Two electrons in an elliptic quantum dot in a magnetic field

Two electrons in a trap with frequencies 1 and 2, and a magnetic field of cyclotron frequency 0.5, have the relative Hamiltonian H = p² + ¼[1.0625x² + 4.0625y²] − 0.25L + λ/r on ℝ², in oscillator units, with λ = 6 and L the angular momentum. E₁ ≤ E₂ ≤ … are its triplet levels that are odd under inversion.

Bounds, including ρ, are rounded outwards (lower ones down, upper ones up), and the starting bound on E₉ is lowered by a further 0.001. Gaps come from the printed numbers.

At λ = 0 the modes have frequencies ½[√(3² + 0.5²) ∓ √(1² + 0.5²)], so the levels 0.961674(i + ½) + 2.079708(j + ½), with i + j odd, begin with 2.4824 at (1, 0), 3.6004 at (0, 1), 4.4057 at (3, 0), 5.5237 at (2, 1), 6.3291 at (5, 0), 6.6418 at (1, 2), 7.4471 at (4, 1), 7.7598 at (0, 3) and 8.2524 at (7, 0). The tangent 6/r ≥ 9/2.52 − 3r²/2.52³ takes 0.7499 off each squared trap frequency, leaving modes 0.4806 and 1.8760. So E₁ ≥ 5.230 from 3.5714 + 1.5 × 0.4806 + 0.5 × 1.8760 and E₂ ≥ 6.191 from 3.5714 + 3.5 × 0.4806 + 0.5 × 1.8760.

Trial functions are rᵏ exp(ilθ) exp(−0.35r²), with θ the angle from the x axis and |l| ≤ k ≤ D. H sends rᵏ to (l² − k²)rᵏ⁻² + λrᵏ⁻¹ + (1.4k + 1.4 − 0.25l)rᵏ + (0.525625 − 0.75 cos²θ)rᵏ⁺², and between l = −1, 1 and 3, cos²θ has diagonal 1/2, 1/2, 1/2 and couplings 1/4 and 1/4.

Levels rise with λ, and if Eₙ₊₁ ≥ ρ, a state with mean η < ρ and variance σ² proves Eₙ ≥ η − σ²/(ρ − η). So start from E₉ ≥ 8.251, and raise λ while the Ritz value of E₈ (D = 28) stays under that.
λ | Ritz values just below η | η − σ²/(ρ − η) | from here on
0.7 | 5.89, 6.64, 7.02, 7.75 | 8.1927 − (4.5×10⁻¹²)/(8.251 − 8.1927) | E₈ ≥ 8.192
1.6 | 5.24, 6.34, 7.03, 7.48 | 8.1391 − (8.7×10⁻¹¹)/(8.192 − 8.1391) | E₇ ≥ 8.139
2.8 | 5.58, 5.84, 6.93, 7.54 | 8.0724 − (5.5×10⁻¹¹)/(8.139 − 8.0724) | E₆ ≥ 8.072
4 | 4.77, 6.25, 6.45, 7.50 | 8.0353 − (6.2×10⁻¹⁰)/(8.072 − 8.0353) | E₅ ≥ 8.035
5 | 5.24, 6.73, 6.96 | 7.9759 − (1.8×10⁻¹²)/(8.035 − 7.9759) | E₄ ≥ 7.975

At λ = 6, take ρ = 7.975. On the lowest three Ritz vectors, each negative eigenvalue μ of H − ρ against (H − ρ)² gives one of Lehmann's lower bounds ρ + 1/μ, from E₃ down. E₁'s gap is relative to its Coulomb shift 3.21.
D | functions | E₃ | E₂ | E₁ | σ² for E₁ | gap | time
4 | 12 | [6.61, 7.96] | [5.74, 7.48] | [−91.81, 5.79] | 0.38 | 3040% | 20 ms
6 | 24 | [7.19, 7.52] | [6.25, 7.29] | [5.60, 5.71] | 0.080 | 3.4% | 20 ms
8 | 40 | [7.379, 7.461] | [6.97, 7.20] | [5.6833, 5.6900] | 0.012 | 0.21% | 30 ms
12 | 84 | [7.4470, 7.4508] | [7.1670, 7.1728] | [5.688323, 5.688392] | 0.00015 | 0.0021% | 50 ms
16 | 144 | [7.450498, 7.450557] | [7.172293, 7.172365] | [5.68837880, 5.68837929] | 1.1×10⁻⁶ | 1.5×10⁻⁵% | 90 ms
24 | 312 | [7.450554917, 7.450554922] | [7.172360569, 7.172360573] | [5.688379222, 5.688379223] | 2.4×10⁻¹¹ | 3.1×10⁻⁸% | 0.22 s
For E₁ alone, ρ = 6.191 would have served too. E₁'s trial state has weights 0.0017, 0.0277, 0.2635, 0.5297, 0.1532, 0.0218, 0.0022, 0.0002 in l = −5, −3, −1, 1, 3, 5, 7, 9, and under 0.0001 in each other l.